Casimir bounds for Cu₉Ni₆ as a centred cube with capped faces and no cube edges

Sites 1…8, 15 are Cu²⁺ (s = 1/2); sites 9…14 are Ni²⁺ (s = 1). H = Σ J Sᵢ·Sⱼ over 32 bonds (model values, cm⁻¹):
J = 60 on 1–9, 1–11, 1–13, 2–10, 2–11, 2–13, 3–9, 3–12, 3–13, 4–10, 4–12, 4–13, 5–9, 5–11, 5–14, 6–10, 6–11, 6–14, 7–9, 7–12, 7–14, 8–10, 8–12, 8–14
J = 30 on 1–15, 2–15, 3–15, 4–15, 5–15, 6–15, 7–15, 8–15
Bound E₀, the lowest of its 373,248 energies, by splitting H into solvable pieces.

Bounds are rounded outwards (lower ones down, upper ones up). Gaps, the slack and its shares come from the printed numbers.

If H is a sum of pieces, E₀ is at least the sum of their lowest eigenvalues. S(A) sums the spins on the sites A, so S(A)² = Σ s(s+1) + 2Σ Sᵢ·Sⱼ. Two such spins of sizes a and b, coupled to c (written a ⊗ b → c), have S(A)·S(B) = [c(c+1) − a(a+1) − b(b+1)]/2. Images are under the 48 symmetries generated by (3 5)(4 6)(11 13)(12 14), (2 3)(6 7)(9 11)(10 12) and (1 2)(3 4)(5 6)(7 8)(9 10).

Minimizing each bond, E₀ ≥ −24×60×(1/2)×(1 + 1) − 8×30×(1/2)×(1/2 + 1) = −1620. That would need S₁₅·S(1…8) = −8×0.75 = −6, below its minimum −2.5.

A star is a site with some of its neighbours. A linear program shares the couplings among stars:
  30 S₁·S(9,11,13,15) ≥ −30×(1/2)×(7/2 + 1) = −67.5 [8 images]
  30 S₁·S(9,11,13) ≥ −30×(1/2)×(3 + 1) = −60 [8 images]
Pairs in several pieces get their full J: 2×30 = 60 on 1–9 (and pairs equivalent by symmetry). So E₀ ≥ −8×67.5 − 8×60 = −1020. Bicliques such as S(9,15)·S(1,3,5,7) gain nothing.

Any state's mean energy bounds E₀ from above. A collinear state with 9…15 down satisfies every bond and gives −24×30 − 8×7.5 = −780. In a coupled state Sᵢ acts as gᵢS(A) (projection theorem), with g = 1 at first. Joining A to B adds the energy K times the product S(A)·S(B), where K = Σ J gᵢgⱼ over the bonds between them:
  Align S(1,5,6) to 3/2: g = 1/3.
  Align S(3,4,7,8) to 2: g = 1/4.
  Align S(9,14) to 2: g = 1/2.
  Align S(10,11,13,15) to 7/2: g = 1/7 for s = 1/2 and 2/7 for s = 1.
  S₂ with S(10,11,13,15), 1/2 ⊗ 7/2 → 3: product (12 − 0.75 − 15.75)/2 = −2.25, K = 3×60×(2/7) + 30×(1/7) = 390/7, energy −1755/14; g scales by (0.75 − 2.25)/12 = −1/8 and 9/8.
  S(2,10,11,13,15) with S(9,14), 3 ⊗ 2 → 5: product (30 − 12 − 6)/2 = 6, K = 0, energy 0; g scales by (12 + 6)/30 = 3/5 and 2/5.
  S(1,5,6) with S(2,9,10,11,13,14,15), 3/2 ⊗ 5 → 7/2: product (15.75 − 3.75 − 30)/2 = −9, K = 4×60×(1/5)×(1/3) + 5×60×(27/140)×(1/3) + 3×30×(27/280)×(1/3) = 1069/28, energy −9621/28; g scales by (3.75 − 9)/15.75 = −1/3 and 4/3.
  S(1,2,5,6,9,10,11,13,14,15) with S₁₂, 7/2 ⊗ 1 → 9/2: product (24.75 − 15.75 − 2)/2 = 3.5, K = 0, energy 0; g scales by (15.75 + 3.5)/24.75 = 7/9 and 2/9.
  S(1,2,5,6,9…15) with S(3,4,7,8), 9/2 ⊗ 2 → 5/2: product (8.75 − 24.75 − 6)/2 = −11, K = 4×60×(28/135)×(1/4) + 4×60×(1/5)×(1/4) + 4×60×(2/9)×(1/4) + 4×30×(1/10)×(1/4) = 367/9, energy −4037/9.
So E₀ ≤ −1755/14 − 9621/28 − 4037/9 < −917.51, with S = 5/2.

method | certified E₀ | relative gap to −979.93
32 bonds | ≥ −1620.00 | 65%
+ 401 stars | ≥ −1020.00 | 4.1%
+ 90 bicliques | ≥ −1020.00 | 4.1%
+ mixtures of S(A)², S(B)², S(A)·S(B) on pairs, ≤ 6 connected sites, stars or bicliques (0.1 s) | ≥ −1020.00 | 4.1%
SDP, ⟨O†O⟩ ≥ 0 for O linear in the spins (9 moments, <0.1 s) | ≥ −1943.64 | 98.3%
SDP, O quadratic (162 moments, 0.3 s) | ≥ −985.11 | 0.53%
collinear | ≤ −780.00 | 20%
coupled | ≤ −917.51 | 6.4%
matrix-product state (80 multiplets kept, S = 5/2, 3 s) | ≤ −979.93 | 0

Uncertified ⟨Sᵢ·Sⱼ⟩, averaged over images, in the matrix-product state (coupled state in brackets): −0.636 (−0.589) on 1–9, −0.267 (−0.286) on 1–15. The last split's slack, −979.93 + 1020 = 40.07, divides among its pieces by how far their means in that state (from unrounded correlations) exceed their minima:
piece | mean | minimum | share with images
30 S₁·S(9,11,13) | −57.23 | −60 | 55%
30 S₁·S(9,11,13,15) | −65.26 | −67.5 | 45%